Ising model on the rock-salt lattice, with J₁, J₂, J₂′, J₃ and J₄′

The infinite rock-salt lattice consists of the integer points (x, y, z), of type A where x + y + z is even and B where it is odd, with metric R² = x² + y² + z². Each site has a spin σ = ±1, and H = Σ J σᵢσⱼ, counting each pair once, with couplings labelled by symmetry class.

class | R² | example | pairs per site
1 | 1 | (0,0,0) to (1,0,0), A–B | 3
2 | 2 | (0,0,0) to (1,1,0), A–A | 3
2′ | 2 | (1,0,0) to (0,1,0), B–B | 3
3 | 3 | (0,0,0) to (1,1,1), A–B | 4
4′ | 4 | (−1,0,0) to (1,0,0), B–B | 3/2

Bound the ground-state energy per site, E₀, for (J₁, J₂, J₂′, J₃, J₄′) = (4, −2, 1, −1, 1), (−12, −2, 5, 1, 3), (20, 11, 7, 4, 1) and (−12, 9, 7, −6, 6).

With spatial averages C = ⟨σᵢσⱼ⟩, the energy per site is E = 3J₁C₁ + 3J₂C₂ + 3J₂′C₂′ + 4J₃C₃ + (3/2)J₄′C₄′. An inequality that holds in every state of a small cluster can be averaged over all the cluster's symmetry images. That makes it a linear constraint on these moments in any configuration, periodic or not. Below, a, b, c, … are the values on a cluster's sites, in order, and brackets give the classes of their pairs. Each step adds a constraint that the last optimum violates, and minimizes E again. The steps were picked from a wider search, with the final certificate known.

For (4, −2, 1, −1, 1), E = 12C₁ − 6C₂ + 3C₂′ − 4C₃ + (3/2)C₄′. Term by term, E ≥ −53/2 at the moments (C₁, C₂, C₂′, C₃, C₄′) = (−1, 1, −1, 1, −1).
On the right triangle a (0,0,0), b (1,1,0), c (0,0,1) [ac in class 1; ab in 2; bc in 3], ⟨(a−b+c)²⟩ = 3 + 2C₁ − 2C₂ − 2C₃ ≥ 1, as the sum is odd, so L₁ = 1 + C₁ − C₂ − C₃ ≥ 0. It was −2 at the last optimum; now linear programming gives E ≥ −37/2 at (−1, 1, −1, −1, −1).
On the right triangle a (0,0,0), b (1,0,0), c (0,1,0) [ab, ac in 1; bc in 2′], (a+b+c)² ≥ 1 gives L₂ = 1 + 2C₁ + C₂′ ≥ 0. It was −2; now E ≥ −25/2 at (−1, 1, 1, −1, −1).
On (−1,0,0), (0,0,0), (1,0,0) [ab, bc in 1; ac in 4′], (a+b+c)² ≥ 1 gives L₃ = 1 + 2C₁ + C₄′ ≥ 0. It was −2; now E ≥ −21/2 at (0, 1, −1, 0, −1).
On (1,0,0), (0,1,0), (0,0,1) [all pairs in class 2′], (a+b+c)² ≥ 1 gives L₄ = 1 + 3C₂′ ≥ 0. It was −2; now E ≥ −61/6 at (−1/3, 1, −1/3, −1/3, −1/3).
On a (0,0,0), b (1,0,0), c (0,1,0), d (0,0,1), e (1,1,1) [ab, ac, ad in 1; bc, bd, be, cd, ce, de in 2′; ae in 3], ⟨(a+b+c+d+e)²⟩ = 5 + 6C₁ + 12C₂′ + 2C₃ ≥ 1, so L₅ = 2 + 3C₁ + 6C₂′ + C₃ ≥ 0. It was −4/3; now E ≥ −10 at (−1/2, 1, 0, −1/2, 0).
On a (0,−1,0), b (−1,0,0), c (0,0,0), d (1,0,0), e (0,1,0), f (0,0,1) [ac, bc, cd, ce, cf in 1; ab, ad, af, be, bf, de, df, ef in 2′; ae, bd in 4′], ⟨(a+b+2c+d+e+f)²⟩ = 9 + 20C₁ + 16C₂′ + 4C₄′ ≥ 1, so L₆ = 2 + 5C₁ + 4C₂′ + C₄′ ≥ 0. It was −1/2; now E ≥ −99/10 at (−3/5, 1, 1/5, −3/5, 1/5).
On the centred octahedron a (0,0,−1), b (0,−1,0), c (−1,0,0), d (0,0,0), e (1,0,0), f (0,1,0), g (0,0,1) [ad, bd, cd, de, df, dg in 1; ab, ac, ae, af, bc, be, bg, cf, cg, ef, eg, fg in 2′; ag, bf, ce in 4′], ⟨(a+b+c+3d+e+f+g)²⟩ = 15 + 36C₁ + 24C₂′ + 6C₄′ ≥ 1, so L₇ = 7 + 18C₁ + 12C₂′ + 3C₄′ ≥ 0. It was −4/5; now E ≥ −59/6 at (−2/3, 1, 1/3, −2/3, 1/3).
The certificate is E + 59/6 = 4L₁ + 2L₂ + (5/4)L₃ + (1/12)L₇ + 2(1 − C₂), in which no term is negative. From above, a search of periodic cells suggests σ = +1 only where 3x + 5y − z ≡ 1, 3, 5, 7, 9 mod 12 (12-site cell). Per cell 30 of 36, 0 of 36, 12 of 36, 40 of 48 and 6 of 18 pairs are antiparallel, which matches the optimum, so E₀ = −59/6.
Relative to the ordering energy (a uniformly random configuration’s energy minus this one’s), 59/6, the gap went 169%, 88%, 27%, 6.8%, 3.4%, 1.7%, 0.68%, 0, and dropping one constraint reopens it to 78% (L₁), 6.8% (L₂), 18% (L₃) or 0.68% (L₇). For general couplings the multipliers are −4J₃ on L₁, 3J₁ − 3J₂′ + 4J₃ − 3J₄′ on L₂, (3J₁ − 6J₂′ + 4J₃ + 3J₄′)/4 on L₃, (6J₂′ + 3J₄′ − 3J₁ − 4J₃)/12 on L₇ and 4J₃ − 3J₂ on (1 − C₂). Varying J₂ alone, the proof holds for J₂ ≤ −4/3. Above −4/3 the structure is beaten by σ = −1 only where 2x + 2y + z ≡ 0, 1 mod 4 (8-site cell), with moments (−2/3, 1/3, 1/3, 0, 1/3).

For (−12, −2, 5, 1, 3), E = −36C₁ − 6C₂ + 15C₂′ + 4C₃ + (9/2)C₄′. With L₁ to L₇, E ≥ −111/2 at (1, 1, −1/3, −1, −1).
On the sites of L₂, (b+c−a)² ≥ 1 gives L₈ = 1 − 2C₁ + C₂′ ≥ 0. It was −4/3; now E ≥ −71/2 at (1, 1, 1, −1, −1).
On the sites of L₁, (b+c−a)² ≥ 1 gives L₉ = 1 − C₁ − C₂ + C₃ ≥ 0. It was −2; now E ≥ −55/2 at (1, 1, 1, 1, −1).
On the sites of L₃, (a−b+c)² ≥ 1 gives L₁₀ = 1 − 2C₁ + C₄′ ≥ 0. It was −2; now E ≥ −139/6 at (1/3, 1, −1/3, 1/3, −1/3).
On a (−1,0,0), b (0,0,0), c (1,0,0), d (0,1,0), e (0,0,1) [ab, bc, bd, be in 1; ad, ae, cd, ce, de in 2′; ac in 4′], ⟨(a−b+c+d+e)²⟩ = 5 − 8C₁ + 10C₂′ + 2C₄′ ≥ 1, so L₁₁ = 2 − 4C₁ + 5C₂′ + C₄′ ≥ 0. It was −4/3; now E ≥ −22 at (1/2, 1, 0, 1/2, 0).
On the sites of L₆, ⟨(a+b−2c+d+e+f)²⟩ = 9 − 20C₁ + 16C₂′ + 4C₄′ ≥ 1, so L₁₂ = 2 − 5C₁ + 4C₂′ + C₄′ ≥ 0. It was −1/2; now E ≥ −213/10 at (3/5, 1, 1/5, 3/5, 1/5).
On the sites of L₇, ⟨(a+b+c−3d+e+f+g)²⟩ = 15 − 36C₁ + 24C₂′ + 6C₄′ ≥ 1, so L₁₃ = 7 − 18C₁ + 12C₂′ + 3C₄′ ≥ 0. It was −4/5; now E ≥ −125/6 at (2/3, 1, 1/3, 2/3, 1/3).
The certificate is E + 125/6 = 8L₈ + 4L₉ + (11/4)L₁₀ + (7/12)L₁₃ + 2(1 − C₂). Take σ = −1 only where 3x + 5y − z ≡ 1 mod 12 (12-site cell). Per cell 6 of 36, 0 of 36, 12 of 36, 8 of 48 and 6 of 18 pairs are antiparallel, which matches the optimum, so E₀ = −125/6.
Relative to the ordering energy, 125/6, the gap went 166%, 70%, 32%, 11%, 5.6%, 2.2%, 0, and dropping one constraint reopens it to 13% (L₈), 32% (L₉), 18% (L₁₀) or 2.2% (L₁₃). The simpler choice of σ = −1 only at (1,0,0), with periods (1,0,1), (1,2,−1), (−1,2,1) (8-site cell) has moments (1/2, 1, 1/6, 1/2, 0), so the certificate's nonzero term is L₈ = 1/6, and it lies 8·(1/6) = 4/3 above the lower bound.

For (20, 11, 7, 4, 1), E = 60C₁ + 33C₂ + 21C₂′ + 16C₃ + (3/2)C₄′. With L₁ to L₁₃, E ≥ −173/2 at (−1, −1, 1, −1, 1).
On (0,0,0), (1,0,0), (1,1,0) [ab, bc in 1; ac in 2], (a+b+c)² ≥ 1 gives L₁₄ = 1 + 2C₁ + C₂ ≥ 0. It was −2; now E ≥ −54 at (0, −1, −1/6, −1, −1).
On (0,0,0), (1,0,0), (1,1,1) [ab in 1; bc in 2′; ac in 3], (a+b+c)² ≥ 1 gives L₁₅ = 1 + C₁ + C₂′ + C₃ ≥ 0. It was −1/6; now E ≥ −103/2 at (0, −1, −1/5, −4/5, −1).
On (0,0,0), (1,1,0), (1,0,1) [all pairs in class 2], (a+b+c)² ≥ 1 gives L₁₆ = 1 + 3C₂ ≥ 0. It was −2; now E ≥ −253/6 at (−1/3, −1/3, 0, −2/3, −1/3).
On a (0,0,0), b (1,0,0), c (0,1,0), d (1,1,0), e (0,0,1), f (1,0,1), g (0,1,1) [ab, ac, ae, bd, bf, cd, cg, ef, eg in 1; ad, af, ag, df, dg, fg in 2; bc, be, ce in 2′; bg, cf, de in 3], ⟨(a+b+c+d+e+f+g)²⟩ = 7 + 18C₁ + 12C₂ + 6C₂′ + 6C₃ ≥ 1, so L₁₇ = 1 + 3C₁ + 2C₂ + C₂′ + C₃ ≥ 0. It was −4/3; now E ≥ −43/2 at (−2/3, 1/3, 1/3, 0, 1/3).
The certificate is E + 43/2 = L₁ + L₂ + (3/4)L₃ + (1/4)L₇ + 17L₁₇. Take σ = −1 only where 2x + 2y + z ≡ 0, 1 mod 4 (8-site cell). Per cell 20 of 24, 8 of 24, 8 of 24, 16 of 32 and 4 of 12 pairs are antiparallel, which matches the optimum, so E₀ = −43/2.
Relative to the ordering energy, 43/2, the gap went 302%, 151%, 140%, 96%, 0, and dropping one constraint reopens it to 0.78% (L₂), 4.7% (L₃), 0.93% (L₇) or 96% (L₁₇). Dropping just L₁ costs nothing. As C₄′ = 1/3 − 2L₂ + (1/2)L₃ + (1/6)L₇, any configuration within ε of E₀ has 1/3 − 2ε ≤ C₄′ ≤ 1/3 + (2/3)ε.

For (−12, 9, 7, −6, 6), E = −36C₁ + 27C₂ + 21C₂′ − 24C₃ + 9C₄′. With L₁ to L₁₇, E ≥ −48 at (1/3, −1/3, 0, 1, −1/3).
On the sites of L₁₅, (b+c−a)² ≥ 1 gives L₁₈ = 1 − C₁ + C₂′ − C₃ ≥ 0. It was −1/3; now E ≥ −42 at (0, −1/3, 0, 1, −1).
On (−1,0,0), (1,0,0), (0,1,1) [ac, bc in 3; ab in 4′], (a+b−c)² ≥ 1 gives L₁₉ = 1 − 2C₃ + C₄′ ≥ 0. It was −2; now E ≥ −39 at (1, −1/3, 1, 1, 1).
On the sites of L₁₇, ⟨(a−b−c+d−e+f+g)²⟩ = 7 − 18C₁ + 12C₂ + 6C₂′ − 6C₃ ≥ 1, so L₂₀ = 1 − 3C₁ + 2C₂ + C₂′ − C₃ ≥ 0. It was −8/3; now E ≥ −1255/53 at (−5/159, −1/3, −15/53, 23/159, −113/159).
On a (1,−1,−1), b (0,0,−1), c (1,0,−1), d (2,0,−1), e (1,1,−1), f (0,−1,0), g (1,−1,0), k (2,−1,0), l (0,0,0), m (1,0,0), o (2,0,0), p (0,1,0), r (1,1,0), s (2,1,0), t (1,−1,1), u (0,0,1), v (1,0,1), w (2,0,1), β (1,1,1), add these lines, whose means follow the arrows:
  −2(cm + gm + lm + mo + mr + mv) − 3(ac + ag + bc + bl + cd + ce + do + er + fg + fl + gk + gt + ko + lp + lu + os + ow + pr + rs + rβ + tv + uv + vw + vβ) → −84C₁
  2(cg + cl + co + cr + gl + go + gv + lr + lv + or + ov + rv) → 24C₂
  2(ab + ad + af + ak + am + be + bf + bm + bp + de + dk + dm + ds + em + ep + es + fm + ft + fu + km + kt + kw + mp + ms + mt + mu + mw + mβ + pu + pβ + sw + sβ + tu + tw + uβ + wβ) → 72C₂′
  −3(al + ao + bg + br + cf + ck + cp + cs + dg + dr + el + eo + fv + gu + gw + kv + lt + lβ + ot + oβ + pv + ru + rw + sv) → −72C₃
  3(ae + at + bd + bu + dw + eβ + fk + fp + ks + ps + tβ + uw) → 36C₄′
Over 2¹⁹ states the least sum is −48, so L₂₁ = 4 − 7C₁ + 2C₂ + 6C₂′ − 6C₃ + 3C₄′ ≥ 0. It was −182/159; now E ≥ −355/17 at (5/51, −1/3, 1/17, 5/51, −41/51).
On a cluster of 19 sites, optimized weights (not listed), checked on all 2¹⁹ states, give L₂₂ = 9 − 16C₁ + 20C₂ + 2C₂′ − 9C₃ + 2C₄′ ≥ 0. It was −82/51; now E ≥ −371/18 at (−7/36, −1/3, −35/108, 16/27, 29/108).
On the sites of L₂₁, add:
  −2(ac + ag + bc + bl + cd + ce + do + er + fg + fl + gk + gt + ko + lp + lu + os + ow + pr + rs + rβ + tv + uv + vw + vβ) − 4(cm + gm + lm + mo + mr + mv) → −72C₁
  cg + cl + co + cr + gl + go + gv + lr + lv + or + ov + rv → 12C₂
  4(am + bm + dm + em + fm + km + mp + ms + mt + mu + mw + mβ) + 2(ab + ad + af + ak + be + bf + bp + de + dk + ds + ep + es + ft + fu + kt + kw + pu + pβ + sw + sβ + tu + tw + uβ + wβ) → 96C₂′
  −2(al + ao + bg + br + cf + ck + cp + cs + dg + dr + el + eo + fv + gu + gw + kv + lt + lβ + ot + oβ + pv + ru + rw + sv) → −48C₃
  2(ae + at + bd + bu + dw + eβ + fk + fp + ks + ps + tβ + uw) → 24C₄′
Over 2¹⁹ states the least sum is −36, so L₂₃ = 3 − 6C₁ + C₂ + 8C₂′ − 4C₃ + 2C₄′ ≥ 0. It was −16/27; now E ≥ −3471/175 at (−3/175, −41/175, −19/175, 83/175, −9/175).
The certificate is E + 3471/175 = (54/175)L₁₉ + (3/7)L₂₀ + (219/175)L₂₁ + (39/35)L₂₂ + (237/175)L₂₃. Take σ = −1 only where x + z ≡ 0 mod 2 (4-site cell). Per cell 8 of 12, 8 of 12, 8 of 12, 0 of 16 and 0 of 6 pairs are antiparallel, and the moments are (−1/3, −1/3, −1/3, 1, 1), so −3471/175 ≤ E₀ ≤ −19. The gap, (219/175)·(2/3) = 146/175, comes from L₂₁ = 2/3. The search did not close it.
Relative to the ordering energy, 19, the gap went 153%, 121%, 105%, 25%, 9.9%, 8.5%, 4.4%, and dropping one constraint widens it to 4.9% (L₁₉), 5.2% (L₂₀), 7.0% (L₂₁), 9.9% (L₂₂) or 8.5% (L₂₃). The simpler choice of σ = +1 everywhere has moments (1, 1, 1, 1, 1), so the certificate's nonzero terms are L₂₁ = 2, L₂₂ = 8 and L₂₃ = 4, and it lies (219/175)·2 + (39/35)·8 + (237/175)·4 = 2946/175 above the lower bound.

The searches whose results were kept took 5 s.